Counting the bound states of a sech-type well on the line

A particle on the line has H = −d²/dx² + V with V = −8 sech²x + sech⁴x (ħ²/2m = 1). How many levels E₀ < E₁ < … lie below the continuum among even states? Also enclose the highest of them.

Bounds are rounded outwards (lower ones down, upper ones up). Gaps and percentages come from the rounded numbers as printed.

All levels below are those among even states. Put y = sech²x ∈ (0, 1], so that y′ = −2y tanh x, tanh²x = 1 − y and V = y² − 8y. The continuum starts at 0, which is also the min–max value of any level that doesn't exist.

The Pöschl–Teller potential V₀ = −12y has levels eₙ = −(3 − 2n)² for n < 3/2, and a continuum from 0. Since
  V − V₀ = 4y + y² ≥ 0
min–max gives E₂ ≥ 0. So there are at most two levels among even states.

Take φ = (sech x)^(1/4) and the orthogonal χ = (y − 1/3)φ. Matrix elements are taken as (g, Hh) = ∫(g′h′ + Vgh). Averaging over the normalized φ², ⟨yⁿ⁺¹⟩/⟨yⁿ⟩ = (4n + 1)/(4n + 3), so ⟨y⟩ = 1/3, ⟨y²⟩ = 5/21, ⟨y³⟩ = 15/77 and ⟨y⁴⟩ = 13/77. Then
  (φ, Hφ) = ⟨1/16 − 129y/16 + y²⟩ = 1/16 − 43/16 + 5/21 = −401/168
  (φ, Hχ) = ⟨−1/48 + 13y/4 − 427y²/48 + y³⟩ = −1/48 + 13/12 − 305/144 + 15/77 = −1193/1386
  (χ, Hχ) = ⟨1/144 − 61y/48 + 1567y²/144 − 659y³/48 + y⁴⟩ = 1/144 − 61/144 + 7835/3024 − 3295/1232 + 13/77 = −689/2079
  ‖χ‖² = ⟨1/9 − 2y/3 + y²⟩ = 1/9 − 2/9 + 5/21 = 8/63
The Ritz values solve (E + 401/168)(E + 689/264) = 1423249/243936, so E₀ ≤ −1539/616 − √((103/924)² + 1423249/243936) < −4.9164 and E₁ ≤ −1539/616 + √((103/924)² + 1423249/243936) < −0.0803. That is below 0, so the count among even states is exactly two.

The Pöschl–Teller potential V₀ = −70y/9 has levels eₙ = −(7/3 − 2n)² for n < 7/6, and a continuum from 0. Since
  V − V₀ + 1/81 = 1/81 − 2y/9 + y² = (y − 1/9)² ≥ 0
min–max gives E₁ ≥ −1/9 − 1/81 = −10/81.

So −0.1235 ≤ E₁ ≤ −0.0803, a gap of 53% of its binding energy. Numerically (uncertified) E₁ ≈ −0.08123. On the same scale the lower bound misses it by 52%, and the upper by 1.1%.